Josephson array at offset charge 2/5 on the hyperkagome lattice: moment bootstrap

On the infinite hyperkagome lattice (corner-sharing triangles in three dimensions), each site has a phase θ and an integer charge n = −i∂/∂θ. A site has 4 neighbours. With ν = n − 2/5 and θ_ij = θ_i − θ_j,
H = ½ Σ ν_i² − ¼ Σ_⟨ij⟩ cos θ_ij.
Bound the ground-state energy per site, e.

Bounds and proved ranges are rounded outwards (lower ends down, upper ends up). Gaps come from the rounded bounds.

A first lower bound is an uncertainty relation. Let C + iS = ¼ Σ_j exp i(θ − θ_j) around a site, so that C² + S² ≤ 1. For A = ν − i(0.6)S, A†A ≥ 0 reads ν² ≥ 0.6C − 0.36S². A site's energy is at least ½ν² − ½C ≥ 0.18C² − 0.2C − 0.18, so e ≥ −53/225. Using instead ν² ≥ 0.16 and C ≤ 1 gives −0.42.

Trial states give the upper bounds −0.0658 from a mean-field product with ⟨n⟩ = 0.39 and |⟨exp iθ⟩| = 0.70; −0.0731 from a product of clusters of 3 sites.

The bootstrap works with the moments of a large periodic lattice's ground state, which stays a ground state when averaged over the space group, complex conjugation and the global phase. Let 1 be a neighbour of site 0, with a prime for another such neighbour, and average over the choices. Products are Weyl-ordered. Then
e = ½⟨ν²⟩ − ½⟨cos(θ₀ − θ₁)⟩.
Minimizing this under constraints that the ground state obeys gives a lower bound. For any operators O, the matrix ⟨O†O′⟩ is positive (positivity), and ⟨[H, O]⟩ = 0 (stationarity). As no O can lower the energy, the matrix G(O, O′) = ½⟨O†[H, O′] + O′†[H, O]⟩ is positive too (stability). For example,
⟨[H, ν₀ exp i(θ₀ − θ₁)]⟩ = −1/8 − (3/8)⟨cos(θ₁ − θ₁′)⟩ − ⟨ν₀ν₁ cos(θ₀ − θ₁)⟩ + ⟨ν₀² cos(θ₀ − θ₁)⟩ + (1/8)⟨cos(2θ₀ − 2θ₁)⟩ + (3/8)⟨cos(2θ₀ − θ₁ − θ₁′)⟩ = 0
G(exp(iθ), exp(iθ)) = 1/2 + ⟨ν⟩
G(exp(−iθ), exp(−iθ)) = 1/2 − ⟨ν⟩
G(exp i(θ₀ − θ₁), exp i(θ₀ − θ₁)) = 1

The first rung is positivity for the operators 1, ν₀, and ν_j and exp ±iθ_0j for the 4 neighbours j of site 0. Later rungs add stationarity and stability, which grow with the moments in use, and these groups of operators (not counting any that the first rung has):
phases (29 operators): exp iθ within three steps
far (28 operators): ν and exp iθ_ij on bonds with an end within one step
two-step (28 operators): exp iθ_ik for two-step paths ijk that contain site 0
doubles (44 operators): exp 2iθ_ij on bonds at site 0, and exp ±i(θ_ji + θ_jk) for paths ijk that contain site 0
kicks (52 operators): exp iθ_i times 1, ν_i, ν_j or exp iθ_ij, and adjoints, on the same bonds
currents (16 operators): ν_i exp ±iθ_ij there
integers: ⟨O†N(N − 1)O′⟩ is positive for phase factors O, as N = n₀ or n₀ + n_j is a whole number
Each dual certificate is checked in interval arithmetic. Its residual is controlled by a priori bounds from ⟨ν²⟩ ≤ 1.2, which holds because e is at most the energy of n = 0.

Each row keeps the earlier constraints. Where there was a choice, the first column shows the gap that each candidate would leave, and the best was taken. Gaps to −0.0731 are relative to the best trial state's gain over the state n = 0, which is 0.08 + 0.0731 = 0.1531.
gap if added | added | moments | largest matrix | e ≥ | gap | seconds (other candidates excluded)
– | first rung | 16 | 14 | −0.1792 | 69% | 0.02
phases 69%, far 63%, two-step 58%, doubles 45%, kicks 41%, currents 42%, integers 68%, stationarity 69%, stability 69% | kicks | 56 | 26 | −0.1366 | 41% | 0.05
phases 41%, far 38%, two-step 40%, doubles 41%, currents 41%, integers 37%, stationarity 41%, stability 41% | integers | 95 | 26 | −0.1300 | 37% | 0.05
phases 37%, far 34%, two-step 35%, doubles 37%, currents 31%, stationarity 35%, stability 37% | currents | 98 | 30 | −0.1213 | 31% | 0.08
phases 31%, far 25%, two-step 24%, doubles 28%, stationarity 30%, stability 31% | two-step | 315 | 58 | −0.1105 | 24% | 0.2
phases 24%, far 23%, doubles 22%, stationarity 24%, stability 24% | doubles | 516 | 102 | −0.1075 | 22% | 0.6
phases 22%, far 21%, stationarity 22%, stability 22% | far | 667 | 126 | −0.1046 | 21% | 1
phases 21%, stationarity 20%, stability 21% | stationarity | 667 | 126 | −0.1035 | 20% | 1
phases 20%, stability 20% | phases | 725 | 126 | −0.1035 | 20% | 1
– | stability | 940 | 126 | −0.1035 | 20% | 2
The last rung has 73 stationarity equations. Its gap is 28% without currents, 27% without integers, 22% without far, 22% without doubles, 21% without two-step, 21% without stationarity and still 20% without any one of kicks, stability or phases.

Some optimal moments of the first and last rungs follow. They are uncertified, and quantities at an optimum use their unrounded values. Extremizing a moment on the last rung, with the energy held below the best trial state's, proves a range for it. A dash marks a first-rung moment that isn't in e.
moment | first rung | last rung | proved range
⟨ν⟩ | – | −0.02 | −0.21 to 0.21
⟨ν²⟩ | 0.20 | 0.33 | 0.27 to 0.46
⟨cos(θ₀ − θ₁)⟩ | 0.56 | 0.54 | 0.41 to 0.60
⟨ν₀ν₁⟩ | – | −0.06 | −0.13 to 0.04
⟨cos(2θ₀ − 2θ₁)⟩ | – | 0.08 | 0.003 to 0.13
The mean charge ⟨n⟩ = ⟨ν⟩ + 2/5 is strictly between 0 and 1, which excludes a Mott insulator of integer filling. In all, −0.1035 ≤ e ≤ −0.0731. Fitted to the last rung's moments, the operator A ≈ ν₀ + 0.023 − 0.31i Σ_j sin θ_0j + 0.072i Σ_j sin 2θ_0j has ⟨A†A⟩ = 0.024 before rounding, against 0.33 for its first term alone, so its square is a nearly tight constraint.

With kicks, integers, currents, two-step and doubles added, at other Josephson couplings:
factor | e ≥ | trial state's e | ⟨ν⟩
1/4 | 0.0673 | 0.0752 | −0.40 to 0.01
1/2 | 0.018 | 0.038 | −0.33 to 0.18
2 | −0.415 | −0.351 | −0.36 to 0.36
4 | −1.137 | −1.075 | −0.36 to 0.36